A sum of squares for the transverse-field Ising model on an infinite sawtooth chain

Each site has a spin ½ with Pauli matrices X, Y, Z, and a string is a product of these. H is the sum of h over all shifts of the site numbers by multiples of 2. Enclose the ground-state energy per cell, e₀, for
  (a) h = −3Z₁Z₂ − Z₁Z₃ − Z₂Z₃ − 2X₁ − 2X₂
  (b) h = Z₁Z₂ + Z₁Z₃ + Z₂Z₃ − 2X₁ − 2X₂
  (c) h = Z₁Z₂ + 4Z₁Z₃ + 3Z₂Z₃ − 3X₁ − 3X₂

Bounds are rounded outwards (lower ones down, upper ones up). Unless stated otherwise, percentages come from the rounded numbers as printed.

(a) Giving each term its own lowest eigenvalue, e₀ ≥ −9. The aim is to write the energy as a constant plus squares A†A, whose means cannot be negative. H is unchanged by shifts. Average the ground state over them, and write ≃ between operators that then have equal means. In A†A, two strings with real coefficients leave a cross term only if they commute, and a relative factor i reverses that. Take
  A₁ = 6Z₃Z₄ − 2X₄ − 4iY₃Z₄ − 5Z₁Z₄
    A₁†A₁ = 81 − 48X₃ − 60Z₁Z₃ + 16Y₃Y₄ ≃ 81 − 48X₁ − 60Z₁Z₃ + 16Y₁Y₂
  A₂ = 6Z₁ − 9Z₂ + 2Z₃ − 2iY₁ + 4iY₂
    A₂†A₂ = 141 − 108Z₁Z₂ + 24Z₁Z₃ − 24X₁ − 36Z₂Z₃ − 72X₂ − 16Y₁Y₂
Let W = A₁†A₁ + A₂†A₂, and compare it with the energy term by term:
operator | coefficient in W | in 36h
Z₁Z₂ | −108 | −108
Z₁Z₃ | −60 + 24 = −36 | −36
Z₂Z₃ | −36 | −36
X₁ | −48 − 24 = −72 | −72
X₂ | −72 | −72
Y₁Y₂ | 16 − 16 = 0 | 0
1 | 81 + 141 = 222 | 0
So 36h ≃ W − 222. As ⟨W⟩ ≥ 0, e₀ ≥ −37/6 ≥ −6.1667.

For an upper bound, take these blocks side by side (unnormalized, with Z = 1 on ↑), repeated every two sites:
  5|↑⟩ + |↓⟩ on site 1, with ⟨X₁⟩ = 5/13, ⟨Z₁⟩ = 12/13
  4|↑⟩ + |↓⟩ on site 2, with ⟨X₂⟩ = 8/17, ⟨Z₂⟩ = 15/17
A term's mean is the product of its parts' means in the blocks. This gives ⟨h⟩ = −3·(12/13)·(15/17) − (12/13)·(12/13) − (15/17)·(12/13) − 2·(5/13) − 2·(8/17) ≤ −5.8203.

Hence −6.1667 ≤ e₀ ≤ −5.8203, a gap of 6.0% of the trial energy's depth below the spectrum's mean (at 0). A ring of 12 sites gives −5.862 (uncertified). Of the unrounded lower bound's slack in that ring, in shares rounded to add up, the squares in turn hold 91%, 9%.

(b) Term by term, e₀ ≥ −7. Average as before. Take
  A₁ = 8 + 3Z₁Z₂ + 2Z₂Z₃ − 7X₂ − 2iY₁Z₂
    A₁†A₁ = 130 + 48Z₁Z₂ + 32Z₂Z₃ − 112X₂ + 12Z₁Z₃ − 12X₁ + 28Y₁Y₂
  A₂ = 7 + 3Z₁Z₃ + 2Z₂Z₃ − 7X₃ + 2iZ₃Y₄ + iY₄Z₅
    A₂†A₂ = 116 + 42Z₁Z₃ + 28Z₂Z₃ − 98X₃ + 12Z₁Z₂ − 28Y₃Y₄ + 4Z₃Z₅ ≃ 116 + 46Z₁Z₃ + 28Z₂Z₃ − 98X₁ + 12Z₁Z₂ − 28Y₁Y₂
Let W = A₁†A₁ + A₂†A₂:
operator | in W | in 60h
Z₁Z₂ | 48 + 12 = 60 | 60
Z₁Z₃ | 12 + 46 = 58 | 60
Z₂Z₃ | 32 + 28 = 60 | 60
X₁ | −12 − 98 = −110 | −120
X₂ | −112 | −120
Y₁Y₂ | 28 − 28 = 0 | 0
1 | 130 + 116 = 246 | 0
So 60h ≃ W − 246 + 2Z₁Z₃ − 10X₁ − 8X₂. As ⟨W⟩ ≥ 0 and no string's mean exceeds 1 in size, e₀ ≥ (−246 − 2 − 10 − 8)/60 = −133/30 ≥ −4.4334.

For an upper bound, start from the state with X₁ = X₂ = 1, repeated every two sites. With c = cos θ and s = sin θ, U = exp(iθG/2) has U†PU = cP + i·sPG if P anticommutes with G. Apply U, with all its repeats, in turn for
  G = Y₂Z₃, c₁ = 24/25, s₁ = −7/25
  G = Z₁Y₂, c₂ = 40/41, s₂ = −9/41
Only products of the fixed strings have nonzero means in the starting state, so ⟨Z₁Z₂⟩ = c₁s₂ = −216/1025, ⟨Z₁Z₃⟩ = 0, ⟨Z₂Z₃⟩ = s₁c₂ = −56/205, ⟨X₁⟩ = ⟨X₂⟩ = c₁c₂ = 192/205. This gives ⟨h⟩ = −216/1025 − 56/205 − 2·(192/205) − 2·(192/205) = −4336/1025 ≤ −4.2302.

Hence −4.4334 ≤ e₀ ≤ −4.2302, a gap of 4.8% of the trial energy's depth below the spectrum's mean (at 0). A ring of 12 sites gives −4.297. The squares hold 10%, 57%, and the leftover terms 33%.

(c) Term by term, e₀ ≥ −14. Average as before. Take
  A₁ = 8 + 4Z₂Z₃ − 7X₂ − iZ₁Y₃
    A₁†A₁ = 130 + 64Z₂Z₃ − 112X₂ − 8Z₁Z₂X₃
  A₂ = 5 + Z₁Z₂ + 4Z₁Z₃ − 3X₃ + iZ₂Y₃
    A₂†A₂ = 52 + 10Z₁Z₂ + 40Z₁Z₃ − 30X₃ + 14Z₂Z₃ + 2Z₁Z₂X₃ ≃ 52 + 10Z₁Z₂ + 40Z₁Z₃ − 30X₁ + 14Z₂Z₃ + 2Z₁Z₂X₃
Let W = A₁†A₁ + 4A₂†A₂:
operator | in W | in 40h
Z₁Z₂ | 4·10 = 40 | 40
Z₁Z₃ | 4·40 = 160 | 160
Z₂Z₃ | 64 + 4·14 = 120 | 120
X₁ | 4·(−30) = −120 | −120
X₂ | −112 | −120
Z₁Z₂X₃ | −8 + 4·2 = 0 | 0
1 | 130 + 4·52 = 338 | 0
So 40h ≃ W − 338 − 8X₂. Thus e₀ ≥ (−338 − 8)/40 = −8.65.

For an upper bound, take these blocks side by side, repeated every four sites:
  |↑↑⟩ + 7|↑↓⟩ + |↓↑⟩ + 4|↓↓⟩ on sites 2 and 3, with ⟨X₂⟩ = 58/67, ⟨Z₂⟩ = 33/67, ⟨X₃⟩ = 22/67, ⟨Z₃⟩ = −63/67, ⟨Z₂Z₃⟩ = −33/67
  4|↑↑⟩ + |↑↓⟩ + 7|↓↑⟩ + |↓↓⟩ on sites 4 and 5, with ⟨X₄⟩ = 58/67, ⟨Z₄⟩ = ⟨Z₄Z₅⟩ = −33/67, ⟨X₅⟩ = 22/67, ⟨Z₅⟩ = 63/67
The terms of h and of its shift by 2 give e₀ ≤ [(63/67)·(33/67) + 4·(63/67)·(−63/67) + 3·(−33/67) − 3·(22/67) − 3·(58/67) + (−63/67)·(−33/67) + 4·(−63/67)·(63/67) + 3·(−33/67) − 3·(22/67) − 3·(58/67)]/2 ≤ −8.1332.

Hence −8.65 ≤ e₀ ≤ −8.1332, a gap of 6.4% of the trial energy's depth below the spectrum's mean (at 0). A ring of 12 sites gives −8.174. The squares hold 6%, 88%, and the leftover terms 6%.